Extended Bose–Hubbard model on the checkerboard lattice at fixed chemical potential: moment bootstrap

Each site of the infinite checkerboard lattice (a square lattice with both diagonals in every second square) holds any number of bosons, n = b†b. A site has 4 square bonds and 2 diagonal bonds.
H = −Σ_square (b_i†b_j + h.c.) − 3 Σ_diagonal (b_i†b_j + h.c.) + 2 Σ_square n_i n_j + 6 Σ_diagonal n_i n_j + 20 Σ n_i(n_i − 1) − 16 Σ n_i.
Bound e, the lowest energy per site over all particle numbers.

Bounds and proved ranges are rounded outwards (lower ends down, upper ends up). Gaps come from the rounded bounds.

For a first lower bound, dropping (b_i − b_j)†(b_i − b_j) ≥ 0 and n_i n_j ≥ 0 from every bond leaves 20n(n − 1) − 26n on each site. For n = 0, 1, 2, … this convex function starts 0, −26, −12, 42, so e ≥ −26.

Trial states give the upper bounds −9.43 from a mean-field product with ⟨n⟩ = 0.69 and |⟨b⟩| = 0.66; −9.83 from a product of clusters of 4 sites.

The bootstrap works with the moments of a large periodic lattice's ground state, which stays a ground state when averaged over the space group, complex conjugation and the global phase. Let 1 be a neighbour of site 0 across a square bond and 2 be a neighbour across a diagonal bond, and average over the choices. Then
e = −16⟨n⟩ + 20⟨b†²b²⟩ − 4⟨b₀†b₁⟩ − 6⟨b₀†b₂⟩ + 4⟨n₀n₁⟩ + 6⟨n₀n₂⟩.
Minimizing this under constraints that the ground state obeys gives a lower bound. For any operators O, the matrix ⟨O†O′⟩ is positive (positivity), and ⟨[H, O]⟩ = 0 (stationarity). As no O can lower the energy, the matrix G(O, O′) = ½⟨O†[H, O′] + O′†[H, O]⟩ is positive too (stability). For example,
G(b, b) = 16⟨n⟩ − 40⟨b†²b²⟩ + 4⟨b₀†b₁⟩ + 6⟨b₀†b₂⟩ − 8⟨n₀n₁⟩ − 12⟨n₀n₂⟩
G(b†, b†) = −16 + 84⟨n⟩ + 40⟨b†²b²⟩ − 4⟨b₀†b₁⟩ − 6⟨b₀†b₂⟩ + 8⟨n₀n₁⟩ + 12⟨n₀n₂⟩
G(n, n) = 4⟨b₀†b₁⟩ + 6⟨b₀†b₂⟩
G(b², b²) = −8⟨b†²b²⟩ − 80⟨b†³b³⟩ + 8⟨b₀†²b₀b₁⟩ + 12⟨b₀†²b₀b₂⟩ − 16⟨b₀†²b₁†b₀²b₁⟩ − 24⟨b₀†²b₂†b₀²b₂⟩
G(b†b², b†b²) = −24⟨b†²b²⟩ − 104⟨b†³b³⟩ − 40⟨b†⁴b⁴⟩ + 8⟨b₀†²b₀b₁⟩ + 12⟨b₀†²b₀b₂⟩ − 8⟨b₀†²b₁†b₀²b₁⟩ − 12⟨b₀†²b₂†b₀²b₂⟩ + 4⟨b₀†³b₀²b₁⟩ + 6⟨b₀†³b₀²b₂⟩ − 8⟨b₀†³b₁†b₀³b₁⟩ − 12⟨b₀†³b₂†b₀³b₂⟩
G(b†², b†²) = 16 + 592⟨n⟩ + 488⟨b†²b²⟩ + 80⟨b†³b³⟩ − 16⟨b₀†b₁⟩ − 24⟨b₀†b₂⟩ + 64⟨n₀n₁⟩ + 96⟨n₀n₂⟩ − 8⟨b₀†²b₀b₁⟩ − 12⟨b₀†²b₀b₂⟩ + 16⟨b₀†²b₁†b₀²b₁⟩ + 24⟨b₀†²b₂†b₀²b₂⟩
G(b, b†b²) = −24⟨b†²b²⟩ − 40⟨b†³b³⟩ + 4⟨b₀†²b₀b₁⟩ + 6⟨b₀†²b₀b₂⟩ − 8⟨b₀†²b₁†b₀²b₁⟩ − 12⟨b₀†²b₂†b₀²b₂⟩

The first rung is positivity for the operators 1, b₀², b₀³, and b, b† and n on site 0 and its 6 neighbours. Later rungs add stationarity and stability, which grow with the moments in use, and these groups of operators with their adjoints (not counting any that the first rung has):
hops (12 operators): b_i†b_j, n_j on bonds at site 0
far (32 operators): b within two steps
cubics (62 operators): b_i, n_i b_i, n_i b_j, b_i†b_j² on the hops' bonds
pairs (25 operators): b_i², b_i b_j there
quartics (37 operators): b_i†²b_i², b_i†²b_i b_j, n_i n_j there
integers: ⟨O†(n₀ − m)(n₀ − m − 1)O′⟩ is positive, for m = 0…3 and O of degree 2 or less
Each dual certificate is checked in interval arithmetic. Its residual is controlled by a priori bounds ⟨b†ᵏbᵏ⟩ ≤ 1.7, 1.1, 0.43, 0.27, … for k = 1, 2, …, which follow from G(bᵏ, bᵏ) ≥ 0.

Each row keeps the earlier constraints. Where there was a choice, the first column shows the gap that each candidate would leave, and the best was taken. Gaps to −9.83 are relative to the size of the best trial state's hopping energy, which is 4.46.
gap if added | added | moments | largest matrix | e ≥ | gap | seconds (other candidates excluded)
– | first rung | 15 | 8 | −16.01 | 139% | 0.02
– | stationarity and stability | 59 | 8 | −16.01 | 139% | 0.05
hops 58%, far 139%, cubics 33%, pairs 139%, quartics 139%, integers 134% | cubics | 162 | 38 | −11.29 | 33% | 0.1
hops 28%, far 30%, pairs 30%, quartics 29%, integers 33% | hops | 299 | 38 | −11.09 | 28% | 0.2
far 26%, pairs 26%, quartics 24%, integers 26% | quartics | 1685 | 57 | −10.88 | 24% | 9
far 21%, pairs 22%, integers 21% | far | 2708 | 57 | −10.76 | 21% | 28
pairs 19%, integers 18% | integers | 2708 | 57 | −10.63 | 18% | 27
– | pairs | 2711 | 57 | −10.63 | 18% | 27
The last rung has 146 stationarity equations. Its gap is 37% without stability, 24% without quartics, 22% without hops, 22% without cubics, 21% without far, 19% without integers and still 18% without pairs or without stationarity.

Some optimal moments of the first and last rungs follow. They are uncertified, and quantities at an optimum use their unrounded values. Extremizing a moment on the last rung, with the energy held below the best trial state's, proves a range for it. A dash marks a first-rung moment that isn't in e, or a range that wasn't calculated.
moment | first rung | last rung | proved range
⟨n⟩ | 1.00 | 0.70 | 0.57 to 0.84
⟨b†²b²⟩ | 0.000 | 0.063 | 0.018 to 0.099
⟨b₀†b₁⟩ | 1.00 | 0.44 | 0.11 to 0.53
⟨b₀†b₂⟩ | 1.000 | 0.525 | –
⟨n₀n₁⟩ | 1.000 | 0.467 | –
⟨b†³b³⟩ | – | 0.002 | –
At the last optimum, G(b, b†b²)² ≤ G(b, b) G(b†b², b†b²) reads 0.736² ≤ 5.12 × 0.588. The density is strictly between 0 and 1, which excludes a Mott insulator of integer filling. In all, −10.63 ≤ e ≤ −9.83. Fitted to the last rung's moments, the operator A ≈ b₀ + 1.67n₀b₀ − 0.17 Σ_square b_j − 0.57 Σ_diagonal b_j + 0.025n₀ Σ_square b_j + 0.24n₀ Σ_diagonal b_j − 0.083 Σ_square n_j b_j + 0.2 Σ_diagonal n_j b_j has ⟨A†A⟩ = 0.0084 before rounding, against 0.70 for its first term alone, so its square is a nearly tight constraint.

With stationarity, stability, cubics, hops and quartics added, at other chemical potentials:
coefficient of Σ n | e ≥ | trial state's e | ⟨n⟩
4 | −1.06 | −0.63 | 0.11 to 0.35
−6 | −4.82 | −4.04 | 0.34 to 0.62
−26 | −18.99 | −17.73 | 0.72 to 1.03
−36 | −28.51 | −27.27 | 0.87 to 1.15